A local average in the Ising antiferromagnet in a field on a two-dimensional net with coordination 4

The infinite net has sites A and B in each cell (x,y). The bonds are A–B, A–B(−1,0), A–B(0,−1), A–B(0,1) and their translates, where a bare letter means cell 0. Each site has a spin + or −, and δᵢⱼ is 1 for equal spins and 0 otherwise, while uᵢ is 1 for + and 0 for −. The Boltzmann weight has a factor (1/2)^δᵢⱼ for each bond and (5/2)^uᵢ for each site. Up to a shift of the energy's zero, that is H = −ΣJσᵢσⱼ − hΣσᵢ with βJ = −0.347 and βh = 0.458. Bound ⟨uᵢ⟩ on site B, averaged over the lattice's symmetries, in any periodic Gibbs state.

Bounds are rounded outwards (lower ones down, upper ones up), and the gaps between them come from the printed numbers.

Averaging over lattice symmetries keeps a state Gibbs. In a Gibbs state any finite set of free sites has Boltzmann probabilities given its boundary (the Dobrushin–Lanford–Ruelle equations), but the boundary's distribution is unknown. So any quantity's average lies between its least and greatest conditional mean, and terms that average to zero by symmetry may be added to it first. The tables give these conditional means, with one boundary state for each distinct row of means, and in each ⟨X⟩ is the wanted average.

Let site 0 = A be free, with the boundary 1 = B, 2 = B(−1,0), 3 = B(0,−1), 4 = B(0,1). Take X = u₀ and Y = (u₁ + u₂ + u₃ + u₄)/4. By symmetry ⟨X⟩ = ⟨Y⟩.
boundary | odds +:− | X | Y | X − (16/35)(X − Y) | X − (15/28)(X − Y)
++++ | 5:32 | 5/37 | 1 | 0.531 | 0.598
+++− | 5:8 | 5/13 | 3/4 | 0.552 | 0.580
++−− | 5:2 | 5/7 | 1/2 | 0.616 | 235/392
+−−− | 10:1 | 10/11 | 1/4 | 0.608 | 0.556
−−−− | 40:1 | 40/41 | 0 | 152/287 | 0.453
X − (16/35)(X − Y) is least at −−−−, so ⟨X⟩ ≥ 152/287. X − (15/28)(X − Y) is greatest at ++−−, so ⟨X⟩ ≤ 235/392.

Let sites 0 = B(0,−1) and 1 = A be free, with the boundary 2 = A(0,−1), 3 = A(1,−1), 4 = A(0,−2), 5 = B, 6 = B(−1,0), 7 = B(0,1). Take X = (u₀ + u₁)/2, Y = (u₂ + u₃ + u₄ + u₅ + u₆ + u₇)/6, V = δ₀₁ and W = (δ₀₄ + δ₁₇ + δ₂₅)/3. By symmetry ⟨X⟩ = ⟨Y⟩ and ⟨V⟩ = ⟨W⟩.
boundary | odds ++:+−:−+:−− | X | Y | V | W | X − (6/17)(X − Y) + (2/21)(V − W) | X − (17/43)(X − Y)
++++++ | 25:160:160:256 | 185/601 | 1 | 281/601 | 0.539 | 0.545 | 0.581
+++++− | 25:40:160:64 | 125/289 | 5/6 | 89/289 | 458/867 | 0.553 | 0.591
++++−+ | 25:40:160:64 | 125/289 | 5/6 | 89/289 | 539/867 | 0.5441 | 0.591
++++−− | 25:10:160:16 | 110/211 | 2/3 | 41/211 | 272/633 | 0.550 | 0.579
+++−++ | 25:40:160:64 | 125/289 | 5/6 | 89/289 | 250/867 | 0.576 | 0.591
+++−+− | 25:10:160:16 | 110/211 | 2/3 | 41/211 | 61/633 | 0.582 | 0.579
+++−−+ | 25:10:160:16 | 110/211 | 2/3 | 41/211 | 220/633 | 0.558 | 0.579
+++−−− | 50:5:320:8 | 425/766 | 1/2 | 58/383 | 68/1149 | 0.5443 | 0.533
++−++− | 25:40:40:16 | 65/121 | 2/3 | 41/121 | 233/363 | 0.554 | 0.588
++−+−+ | 25:40:40:16 | 65/121 | 2/3 | 41/121 | 2/3 | 0.552 | 0.588
++−+−− | 25:10:40:4 | 50/79 | 1/2 | 29/79 | 137/237 | 0.566 | 0.580
++−−++ | 25:40:40:16 | 65/121 | 2/3 | 41/121 | 1/3 | 0.583 | 0.588
++−−+− | 25:10:40:4 | 50/79 | 1/2 | 29/79 | 58/237 | 0.598 | 0.580
++−−−+ | 25:10:40:4 | 50/79 | 1/2 | 29/79 | 109/237 | 0.577 | 0.580
++−−−− | 50:5:80:2 | 185/274 | 1/3 | 52/137 | 89/411 | 0.570 | 0.540
+−++−+ | 25:40:40:16 | 65/121 | 2/3 | 41/121 | 251/363 | 0.549 | 0.588
+−++−− | 25:10:40:4 | 50/79 | 1/2 | 29/79 | 128/237 | 0.570 | 0.580
+−+−++ | 25:40:40:16 | 65/121 | 2/3 | 41/121 | 130/363 | 0.581 | 0.588
+−+−+− | 25:10:40:4 | 50/79 | 1/2 | 29/79 | 49/237 | 0.601 | 0.580
+−+−−+ | 25:10:40:4 | 50/79 | 1/2 | 29/79 | 100/237 | 0.581 | 0.580
+−+−−− | 50:5:80:2 | 185/274 | 1/3 | 52/137 | 62/411 | 0.576 | 0.540
+−−+−− | 25:10:10:1 | 35/46 | 1/3 | 13/23 | 34/69 | 0.617 | 1756/2967
+−−−+− | 25:10:10:1 | 35/46 | 1/3 | 13/23 | 11/69 | 0.649 | 1756/2967
+−−−−+ | 25:10:10:1 | 35/46 | 1/3 | 13/23 | 1/3 | 0.632 | 1756/2967
+−−−−− | 100:10:40:1 | 125/151 | 1/6 | 101/151 | 52/453 | 0.647 | 0.566
−++−−+ | 25:10:40:4 | 50/79 | 1/2 | 29/79 | 179/237 | 0.549 | 0.580
−++−−− | 50:5:80:2 | 185/274 | 1/3 | 52/137 | 199/411 | 0.545 | 0.540
−+−−−+ | 25:10:10:1 | 35/46 | 1/3 | 13/23 | 2/3 | 0.600 | 1756/2967
−+−−−− | 100:10:40:1 | 125/151 | 1/6 | 101/151 | 203/453 | 0.615 | 0.566
−−+−−+ | 25:10:10:1 | 35/46 | 1/3 | 13/23 | 58/69 | 0.584 | 1756/2967
−−+−−− | 100:10:40:1 | 125/151 | 1/6 | 101/151 | 272/453 | 0.601 | 0.566
−−−−−− | 400:40:40:1 | 440/481 | 0 | 401/481 | 0.390 | 0.634 | 0.553
X − (6/17)(X − Y) + (2/21)(V − W) is least at ++++−+, so ⟨X⟩ ≥ 0.5441. X − (17/43)(X − Y) is greatest at +−−+−−, +−−−+− and three other rows, so ⟨X⟩ ≤ 1756/2967.

Using every such identity gives a linear program for the boundary states' probabilities. Each row below adds one set of free sites, which replaces any that it contains. Gaps are relative to |⟨uᵢ⟩ − 1/2|, the distance from random states, which is 0.0705 at the last row's midpoint.
region added | unknowns | ⟨uᵢ⟩ ≥ | ⟨uᵢ⟩ ≤ | gap | time
each single site | 12 | 0.530 | 0.600 | 99.3% | 0.01 s
B(−1,0), A | 24 | 0.536 | 0.592 | 79% | <0.01 s
A, B | 48 | 0.548 | 0.591 | 61% | 0.02 s
B(0,−1), A | 84 | 0.552 | 0.589 | 52% | 0.04 s
A, B, A(0,1) | 152 | 0.555 | 0.584 | 41% | 0.07 s
A, B(0,1), A(0,2) | 296 | 0.556 | 0.583 | 38% | 0.2 s
A, B, A(0,1), B(0,1) | 244 | 0.556 | 0.583 | 38% | 0.09 s
A, B, A(0,1), B(0,1), A(0,2) | 536 | 0.560 | 0.581 | 30% | 0.8 s
A, B, A(0,1), B(0,1), A(0,2), B(0,2) | 312 | 0.560 | 0.581 | 30% | 0.3 s
B(−1,0), A, B(−1,1), A(0,1), B(0,1), B(−1,2), A(0,2) | 832 | 0.561 | 0.580 | 27% | 4 s

In row 8, the range is [0.170, 0.932] from one region and its own symmetries alone, [0.550, 0.584] with identities between single sites and [0.559, 0.582] with those between pairs. With the weight (1/2)^(δᵢⱼ) changed to w^(δᵢⱼ), row 8 gives [0.501, 0.550] at w = 1/5, [0.513, 0.557] at w = 1/3, [0.611, 0.616] at w = 2/3 and [0.649, 0.651] at w = 4/5.